Confining the equilibrium size of ¹Ag in two electrons on charges 1/3, 1, 1/3, 1 and 1/3 (centred square)

Two electrons move in the continuum around fixed point charges: X(2), X(3), X(4) and X(5) go round a square, at a distance R from X(1) at its centre. In atomic units Ĥ = h₁ + h₂ + 1/r₁₂ + C/R, with h = −∇²/2 − (1/3)/r_X(1) − 1/r_X(2) − (1/3)/r_X(3) − 1/r_X(4) − (1/3)/r_X(5). Here C/R is the centres' exact repulsion, so C is 2·(1/9)/1 + 2·(1/3)/1 + 4·(1/3)/1.414 + (1/9)/2 + 1/2 ≈ 2.387. The point group is D2h, with X(1) at (0, 0, 0)R, X(2) at (1.00, 0, 0)R and X(3) at (0, 1.00, 0)R and the others placed by symmetry. E(R) is the lowest level in ¹Ag (totally symmetric). Where is its minimum, with the shape held fixed?

Bounds are rounded outwards (lower ones down, upper ones up), C is rounded down in the bound for small R, and each chord's constant term comes from its rounded slope. Gaps and the percentage come from the printed numbers, and the gaps are rounded up.

At each size, h is replaced by certified lower bounds on its levels, and 1/r₁₂ by the smaller (Q r₁₂ Q)⁻¹ on a set Q of orbital pairs. That is Bazley's lower bound on E, and it also gives a ρ below the next level. A normalized ψ of K correlated Gaussians gives the upper bound λ, with residual r = (Ĥ − λ)ψ. For a shift c that makes Ĥ + c positive, (Ĥ − E)(Ĥ − ρ)/(Ĥ + c) ≥ 0. This weighted form of Temple's inequality puts E within the gap μ(ρ + c)/(ρ − λ) of λ, for a certified μ ≥ ⟨r|(Ĥ + c)⁻¹|r⟩, rounded up far enough to cover the rounding of λ. An uncertified scan with a small basis locates the well and guides the choice of sizes. At R = 1.68, where ρ = −0.444 and c = 2.94:

K | λ | weighted gap
8 | −0.9369 | 0.0101·2.496/0.4929 ≤ 0.0512
16 | −0.9404 | 0.00235·2.496/0.4964 ≤ 0.0119
32 | −0.94123 | 0.000391·2.496/0.49723 ≤ 0.00197
64 | −0.941367 | 4.65×10⁻⁵·2.496/0.497367 ≤ 0.000234
128 | −0.9413833 | 4.33×10⁻⁶·2.496/0.4973833 ≤ 0.0000218

The well's lowest upper bound is U = −0.9413833, at R = 1.68. Other sizes, each with its own c, can do with fewer Gaussians where they lie well above that:

R | Bazley | ρ | K | λ | weighted gap | best lower bound L | seconds
0.8 | −0.6821 | 0.360 | 16 | −0.64707 | 0.00204·3.876/1.00707 ≤ 0.00786 | −0.65493 | 7.3
1.35 | −0.9427 | −0.250 | 32 | −0.92642 | 0.000389·2.882/0.67642 ≤ 0.00166 | −0.92808 | 9.7
1.56 | −0.9562 | −0.382 | 128 | −0.9399269 | 4.51×10⁻⁶·2.568/0.5579269 ≤ 0.0000208 | −0.9399477 | 43
1.635 | −0.9538 | −0.419 | 128 | −0.9411786 | 4.83×10⁻⁶·2.521/0.5221786 ≤ 0.0000234 | −0.9412020 | 44
1.662 | −0.9534 | −0.434 | 128 | −0.9413433 | 4.62×10⁻⁶·2.51/0.5073433 ≤ 0.0000229 | −0.9413662 | 49
1.68 | −0.9533 | −0.444 | 128 | −0.9413833 | 4.33×10⁻⁶·2.496/0.4973833 ≤ 0.0000218 | −0.9414051 | 61
1.708 | −0.9529 | −0.458 | 128 | −0.9413458 | 4.86×10⁻⁶·2.485/0.4833458 ≤ 0.0000250 | −0.9413708 | 47
1.73 | −0.9521 | −0.468 | 128 | −0.9412409 | 4.68×10⁻⁶·2.473/0.4732409 ≤ 0.0000245 | −0.9412654 | 39
1.79 | −0.9506 | −0.495 | 128 | −0.9406738 | 4.55×10⁻⁶·2.432/0.4456738 ≤ 0.0000249 | −0.9406987 | 42
1.93 | −0.9452 | −0.546 | 64 | −0.938285 | 4.55×10⁻⁵·2.398/0.392285 ≤ 0.000279 | −0.938564 | 22
2.2 | −0.9370 | −0.611 | 64 | −0.932670 | 4.26×10⁻⁵·2.364/0.321670 ≤ 0.000314 | −0.932984 | 22
2.55 | −0.9301 | −0.656 | 64 | −0.928044 | 3.50×10⁻⁵·2.368/0.272044 ≤ 0.000305 | −0.928349 | 21
2.65 | −0.9294 | −0.664 | 64 | −0.927527 | 2.99×10⁻⁵·2.376/0.263527 ≤ 0.000270 | −0.927797 | 22
2.75 | −0.9291 | −0.669 | 128 | −0.9273432 | 2.59×10⁻⁶·2.383/0.2583432 ≤ 0.0000239 | −0.9273671 | 47
2.95 | −0.9301 | −0.681 | 64 | −0.927748 | 2.18×10⁻⁵·2.41/0.246748 ≤ 0.000213 | −0.927961 | 24
3.2 | −0.9309 | −0.679 | 32 | −0.92928 | 0.000133·2.455/0.25028 ≤ 0.00131 | −0.93059 | 16
3.8 | −0.9369 | −0.679 | 32 | −0.935194 | 6.77×10⁻⁵·2.553/0.256194 ≤ 0.000675 | −0.935869 | 16

Scaling lengths by R turns R²Ĥ into a kinetic energy plus R times a fixed potential, so R²E is concave and lies above its chords. Between sizes a and b, R²(E − U) is therefore at least its own chord less |U|(R − a)(b − R). Give each size with L > U the reach w = R√((L − U)/|U|), rounded down. By Cauchy–Schwarz, E stays above U between two sizes whose reaches add up to more than the step between them:

R | L − U | w | w + next w, against the step
0.8 | 0.2864533 | 0.441 | 0.601 > 0.55
1.35 | 0.0133033 | 0.16 | 0.2209 > 0.21
1.56 | 0.0014356 | 0.0609 | 0.0835 > 0.075
1.635 | 0.0001813 | 0.0226 | 0.02968 > 0.027
1.662 | 0.0000171 | 0.00708 | —
1.68 | −0.0000218 | no reach | —
1.708 | 0.0000125 | 0.00622 | 0.02552 > 0.022
1.73 | 0.0001179 | 0.0193 | 0.0675 > 0.06
1.79 | 0.0006846 | 0.0482 | 0.1532 > 0.14
1.93 | 0.0028193 | 0.105 | 0.312 > 0.27
2.2 | 0.0083993 | 0.207 | 0.507 > 0.35
2.55 | 0.0130343 | 0.3 | 0.618 > 0.1
2.65 | 0.0135863 | 0.318 | 0.653 > 0.1
2.75 | 0.0140162 | 0.335 | 0.687 > 0.2
2.95 | 0.0134223 | 0.352 | 0.694 > 0.25
3.2 | 0.0107933 | 0.342 | 0.632 > 0.6
3.8 | 0.0055143 | 0.29 | —

For small R, uniting the centres and dropping the electrons' repulsion (1s², charge 3) gives E ≥ −9 + 2.3872/R, which is at least 2.93 up to R = 0.2. Its reach there is 0.405, and 0.846 > 0.6 joins it to R = 0.8. Over R ≤ 3.8, then, E is lowest between R = 1.662 and 1.708 (±1.4%), which proves a local minimum. The chords there, rounded down to R²E ≥ 2.6385825 − 3.1521454R and 2.6953018 − 3.1859069R, keep E above −0.941417 and −0.941454, so that minimum is in [−0.941454, −0.9413833]. E is at least −0.9273671 at R = 2.75 and down to −0.935194 or less at 3.8, so a barrier separates the well from the latter size. Scaling a trial function of kinetic energy T from its own size a gives E(R) ≤ T(a/R)² + (λ − T)(a/R). That is weakest between R = 3.2 and 3.8, where T = 0.9551 and 0.9757, and keeps E below −0.924 all the way. So the barrier is between 0.0140162 and 0.017454 high. The minimum is at least 0.058546 above separated centres with one 1s electron on a charge 1 and one 1s electron on another charge 1 (−1/2 − 1/2 = −1). Bazley's bounds alone first exceed U at R = 0.8 and 2.2, going outwards.